The second [3,1]Fᵉ level of four electrons on a many-valley donor of charge 4, by projecting the repulsion

In an isotropic effective-mass model, four electrons with spin and valley labels are bound to a fixed charge Z = 4. In the continuum and in effective hartree, H = Σᵢ(pᵢ²/2 − 4/rᵢ) + Σᵢ<ⱼ 1/rᵢⱼ. The sector [3,1]Fᵉ has an orbital function of Young symmetry [3,1] (three electrons can share an orbital, but not four), L = 3 and even parity, with multiplets at E₁ ≤ E₂ ≤ …. Enclose E₂.

Bounds and ranges are rounded outwards (lower ends down, upper ends up), with the blocks' levels rounded down. The shares kept and each step's gap come from the printed numbers.

Without repulsion the orbitals lie at −8/n², and [3,1]Fᵉ begins with 1s²2p4f (two levels) at −18.5; 1s²2p5f (two levels) at −18.32. So E₂ ≥ −18.5. As Z → ∞ the second level becomes 1s²2p4f. The hydrogenic Slater integrals of 1s²2p4f, in units of Z, are F⁰ = 5/8 for 1s²; F⁰ = 59/243, G¹ = 112/2187 for 1s2p; F⁰ = 122069/1953125, G³ = 704/48828125 for 1s4f; F⁰ = 14713/236196, F² = 4085/413343, G² = 4784/1594323, G⁴ = 1040/531441 for 2p4f.

For a projector P on pair functions, Cauchy–Schwarz gives 1/r₁₂ ≥ P(P r₁₂ P)⁻¹P (Bazley). With a single function this replaces ⟨1/r₁₂⟩ by 1/⟨r₁₂⟩. At Z = 4 the six pairs of 1s²2p4f [3,1]Fᵉ are:
pair | number | ⟨1/r₁₂⟩ | ⟨r₁₂⟩ | share kept
1s² [2]S | 1 | F⁰ = 2.500 | 0.5469 | 73%
1s2p [1,1]P° | 0.00001 | F⁰ − G¹/3 = 0.9029 | 1.345 | 82%
1s2p [2]P° | 2.0000 | F⁰ + G¹/3 = 1.039 | 1.277 | 75%
1s4f [1,1]F° | 1.3304 | F⁰ − G³/7 = 0.2500 | 4.516 | 89%
1s4f [2]F° | 0.6696 | F⁰ + G³/7 = 0.2500 | 4.516 | 89%
2p4f [1,1]Fᵉ | 0.6695 | F⁰ − F²/5 + 3G²/35 − G⁴/21 = 0.2419 | 4.682 | 88%
2p4f [2]Fᵉ | 0.3305 | F⁰ − F²/5 − 3G²/35 + G⁴/21 = 0.2406 | 4.685 | 89%
Summed over pairs, that keeps 4.05 of a repulsion of 5.32.

Let P cover all pairs from 1s, 2p, 4f, so that an electron outside this set feels no repulsion. Lower all omitted orbitals of each l to the first of them, written for instance ≥3d (Fox). This comparison Hamiltonian splits into blocks. The inner block, with all four in the set, has 30 states, starting at −14.502 and −14.443. The others have infinitely degenerate levels. Here are the lowest few, one for each symmetry of the core, which is named by its largest component:
1s² [2]S + ≥3d, ≥3d: −14.165 − 8/9 − 8/9 ≥ −15.943
1s²4f [2,1]F° + ≥3p: −14.223 − 8/9 ≥ −15.112
1s²4f [3]F° + ≥3p: −14.223 − 8/9 ≥ −15.112
1s²2p [2,1]P° + ≥5f: −14.659 − 8/25 ≥ −14.979
The first undercuts −14.443, so E₂ ≥ −15.943.

Next we add hydrogenic shells or compact orbitals r^(l+j) exp(−8r), j = 0, 1, …, whose one-electron levels are also replaced by lower bounds. Compact (1,1) means one s and one p in all. At each step E₂ lies above the lesser of the two block columns, and below full CI in the same orbitals, all verified in interval arithmetic. Gaps are relative to 4.321, the best CI energy's rise above −18.5, and times leave out the integrals and the other moves.
step | added | states | inner block's second level | lowest other block | CI | gap | seconds | other moves tried, and their gaps
1 | 1s, 2p, 4f | 30 | −14.443 | [2]S + ≥3d, ≥3d at −15.943 | −13.309 | 61% | 0.3 | –
2 | 3p–4p, 3d–4d, 5f–6f | 3937 | −14.710 | [2,1]P° + ≥7f at −14.880 | −14.007 | 20% | 1.6 | –
3 | compact (1,1) | 6144 | −14.403 | [2,1]P° + ≥7f at −14.573 | −14.070 | 12% | 1.5 | 7f–8f: 18%
4 | compact (2,2,1) | 13281 | −14.277 | [2,1]P° + ≥7f at −14.448 | −14.135 | 7.2% | 2.9 | 7f–8f: 9.7%
5 | 7f–8f | 29813 | −14.299 | [2,1]P° + ≥9f at −14.383 | −14.155 | 5.3% | 7.1 | –
6 | compact (3,3,2,1) | 69102 | −14.255 | [2]S + ≥5d, ≥5d at −14.343 | −14.179 | 3.8% | 15 | 9f: 5.1%
Step 2 moves the limiting block's ≥3d to ≥5d for two electrons, worth 8(1/9 − 1/25 + 1/9 − 1/25) = 1.14, and the bound, now set by [2,1]P° + ≥7f, gains 1.063. Step 5 moves the limiting block's ≥7f to ≥9f, worth 8(1/49 − 1/81) = 0.0645, and the bound, now set by [2,1]P° + ≥9f, gains 0.065. The block [2]S + ≥5d, ≥5d still limits the last step. Further shells weren't added, within the limits set on the ladder. Thus −14.343 ≤ E₂ ≤ −14.179, from step 6.

These diagnostics are uncertified, and use unrounded values. The last CI state's repulsion of 3.43 comes mainly from the pair symmetries below. The fourth column is the share that the projection misses in each step's own CI state. The last is how far the second inner level, whichever state that then is, falls if this symmetry's repulsion is dropped.
symmetry | pairs | repulsion | missed at steps 1–6 | fall
[2]S | 1.00 | 2.21 | 27%, 26%, 6.3%, 2.8%, 2.8%, 1.9% | 2.29
[1,1]P° | 1.50 | 0.762 | 18%, 4.2%, 3.6%, 1.8%, 1.3%, 0.76% | 0.995
[2]P° | 0.50 | 0.268 | 25%, 2.9%, 2.1%, 1.4%, 1.8%, 1.0% | 1.46
[2]F° | 1.83 | 0.120 | 11%, 0.59%, 0.58%, 0.59%, 0.44%, 0.44% | 0.172
[2]Fᵉ | 0.67 | 0.0431 | 11%, 1.9%, 1.8%, 1.8%, 1.3%, 1.3% | 0.0569
[1,1]Fᵉ | 0.33 | 0.0215 | 17%, 1.8%, 1.8%, 1.8%, 1.3%, 1.3% | 0.0473
In all 0.053 is missed, 81% of it in [2]S pairs, against a last gap of 0.164 that includes a drop of 0.088 to the block [2]S + ≥5d, ≥5d. Traces aside, the CI state (in brackets, the inner block's) has 1.998 (1.998) s, 1.002 (1.002) p and 1.000 (1.000) f electrons, and in unscreened orbitals it includes 20% (27%) 1s²2p8f, 18% (17%) 1s²2p7f, 14% (14%) 1s²2p5f and 13% (14%) 1s²3p8f.

A core with L = 0 and even parity can't couple with a free electron to Fᵉ. Separate bounds on the levels of three electrons put the start of the [3,1]Fᵉ continuum in [−14.21, −14.17]. The bounds don't show that E₂ lies below the edge, but only that it's bound by at most 0.18. Step 6's other eigenvalues put E₁ in [−14.343, −14.197]. With the inner block's next level in place of its second, the best step gives only E₃ ≥ −14.343, which proves no gap above E₂.

Beyond first order, Δ = E₂ + (37/32)Z² − 1.33011Z lies in [−1.164, −0.999]. Projection and CI at other charges give:
Z = 6 (1s, 2p–3p, 3d, 4f–8f + 14 compact): E₂ in [−34.791, −34.644], Δ in [−1.147, −0.999]
Z = 10 (1s, 2p–3p, 3d, 4f–7f + 14 compact): E₂ in [−103.558, −103.292], Δ in [−1.235, −0.968]